Thermal magnetization of the spin-½ Ising ferromagnet in a tilted field on the branched chain at T = 4

The infinite branched chain has sites A, B and C in each cell (x). With a bare letter meaning cell 0, the bonds of type 1 are the translates of A–C and A–C(−1); those of type 2 are the translates of A–B. Each site has Pauli matrices X, Y, Z, and H is the sum of −ZᵢZⱼ over bonds of type 1, −(1/4) ZᵢZⱼ over bonds of type 2 and −2 Xᵢ − Zᵢ over sites. Bound ⟨Z₁⟩, where spin 1 is on A, in any equilibrium state at temperature T = 4 that has all of H's symmetries.

Bounds are rounded outwards (lower ones down, upper ones up), unless marked "about". Gaps come from the printed numbers.

In equilibrium no local operator a can lower the free energy, which gives the energy–entropy balance ⟨a†[H,a]⟩/T ≥ ⟨a†a⟩ ln(⟨a†a⟩/⟨aa†⟩). The right side is convex, and so at least its tangent (1 + t)⟨a†a⟩ − c⟨aa†⟩ whenever c ≥ eᵗ.

Number the nearby sites 2 = C, 3 = C(−1), 4 = B, 5 = A(1). Then [H, X₁] = −2iY₁Z₂ − 2iY₁Z₃ − (1/2)iY₁Z₄ − 2iY₁ and [H, Z₁] = 4iY₁, and so on. Symmetry, with complex conjugation, reduces the averages needed below to m₁ = ⟨Z₁⟩, m₂ = ⟨X₁⟩, m₃ = ⟨Z₂⟩, m₄ = ⟨X₁Z₂⟩, m₅ = ⟨Z₁Z₂⟩, m₆ = ⟨Z₁Z₄⟩, m₇ = ⟨Z₄⟩, m₈ = ⟨X₁Z₄⟩, m₉ = ⟨X₂⟩, m₁₀ = ⟨Z₁Z₂Z₃⟩, m₁₁ = ⟨Z₁Z₂Z₄⟩, m₁₂ = ⟨Z₂Z₃⟩, m₁₃ = ⟨Z₂Z₄⟩ and m₁₄ = ⟨Z₁X₂⟩. Each inequality is scaled to whole numbers.

For a lower bound:
a = X₁ + iY₁ − Z₁ has ⟨a†a⟩ = 3 − 2m₁ − 2m₂, ⟨aa†⟩ = 3 + 2m₁ + 2m₂ and ⟨a†[H,a]⟩ = −12 + 8m₁ + 10m₂ − 8m₃ + 4m₄ + 8m₅ + m₆ − m₇ + (1/2)m₈, and with t = −1/4, c = 11/14 gives −162 + 284m₁ + 312m₂ − 112m₃ + 56m₄ + 112m₅ + 14m₆ − 14m₇ + 7m₈ ≥ 0.
a = X₁ + iY₁ + iY₁Z₂ − Z₁ has ⟨a†a⟩ = 4 − 2m₁ − 2m₂ + 2m₃ − 2m₄ − 2m₅, ⟨aa†⟩ = 4 + 2m₁ + 2m₂ + 2m₃ + 2m₄ + 2m₅ and ⟨a†[H,a]⟩ = −16 + 14m₁ + 14m₂ − 20m₃ + 12m₄ + 16m₅ + (3/2)m₆ − m₇ + (1/2)m₈ + 4m₉ + 4m₁₀ + m₁₁ − 4m₁₂ − m₁₃, and with t = −1/2, c = 5/8 gives −28 + 46m₁ + 46m₂ − 38m₃ + 42m₄ + 50m₅ + 3m₆ − 2m₇ + m₈ + 8m₉ + 8m₁₀ + 2m₁₁ − 8m₁₂ − 2m₁₃ ≥ 0.
a = X₁ + iY₁ − iY₁Z₂ + Z₁ has ⟨a†a⟩ = 4 − 2m₁ + 2m₂ − 2m₃ − 2m₄ + 2m₅, ⟨aa†⟩ = 4 + 2m₁ − 2m₂ − 2m₃ + 2m₄ − 2m₅ and ⟨a†[H,a]⟩ = 8 − 2m₁ + 10m₂ − 12m₃ − 12m₄ + 8m₅ + (3/2)m₆ − m₇ − (1/2)m₈ + 4m₉ − 4m₁₀ − m₁₁ + 4m₁₂ + m₁₃, and with t = 1, c = 11/4 gives 40 + 72m₁ − 56m₂ − 36m₃ + 52m₄ − 60m₅ + 3m₆ − 2m₇ − m₈ + 8m₉ − 8m₁₀ − 2m₁₁ + 8m₁₂ + 2m₁₃ ≥ 0.
Stationarity, ⟨[H, Y₁]⟩ = 0, gives 8m₁ − 4m₂ − 8m₄ − m₈ = 0.
Stationarity, ⟨[H, Y₂]⟩ = 0, gives 2m₃ − m₉ − 2m₁₄ = 0.
Added with weights 2, 7, 9, 111, 128, these make −160 + 2426m₁ − 2m₂ − 558m₃ − 14m₄ + 34m₅ + 76m₆ − 60m₇ − 99m₈ − 16m₁₀ − 4m₁₁ + 16m₁₂ + 4m₁₃ − 256m₁₄ ≥ 0. As no m exceeds 1 in size, m₁ ≥ −979/2426, about −0.404.

For an upper bound:
a = X₁ − iY₁ has ⟨a†a⟩ = 2 + 2m₁, ⟨aa†⟩ = 2 − 2m₁ and ⟨a†[H,a]⟩ = 4 + 4m₁ + 4m₂ + 8m₃ + 8m₅ + m₆ + m₇, and with t = 3/2, c = 9/2 gives 20 − 52m₁ + 4m₂ + 8m₃ + 8m₅ + m₆ + m₇ ≥ 0.
a = X₁ − iY₁ − Z₁ has ⟨a†a⟩ = 3 + 2m₁ + 2m₂, ⟨aa†⟩ = 3 − 2m₁ − 2m₂ and ⟨a†[H,a]⟩ = 12 + 8m₁ + 10m₂ + 8m₃ + 4m₄ + 8m₅ + m₆ + m₇ + (1/2)m₈, and with t = 2, c = 15/2 gives 132 − 152m₁ − 148m₂ + 16m₃ + 8m₄ + 16m₅ + 2m₆ + 2m₇ + m₈ ≥ 0.
Added with weights 34, 1, these make 812 − 1920m₁ − 12m₂ + 288m₃ + 8m₄ + 288m₅ + 36m₆ + 36m₇ + m₈ ≥ 0. As no m exceeds 1 in size, m₁ ≤ 1481/1920, about 0.771.

Imposing this for every a on k connected sites, at 12 equally spaced t up to ±1.375, with stationarity and positive density matrices on k + 1 sites, is a semidefinite program. Gaps are relative to a 14-site cluster's uncertified 0.36.
k | shapes of k sites | unknown averages | m₁ ≥ | m₁ ≤ | gap | time
1 | 3 | 16 | −0.161 | 0.613 | 215% | 0.5 s
2 | 2 | 63 | 0.261 | 0.420 | 44% | 0.4 s
3 | 3 | 249 | 0.325 | 0.383 | 16% | 11 s

At k = 3, the range is [−0.462, 0.783] without the balance inequalities, [0.320, 0.783] with only the negative t, [0.193, 0.384] with only the positive t, and [0.323, 0.392] with four t up to ±1.125. Leaving out stationarity gives [0.285, 0.417]. At other temperatures, with the t spaced to suit, it is [0.068, 0.074] at T = 16, [0.149, 0.167] at T = 8, [0.596, 0.679] at T = 2 and [0.746, 0.779] at T = 1.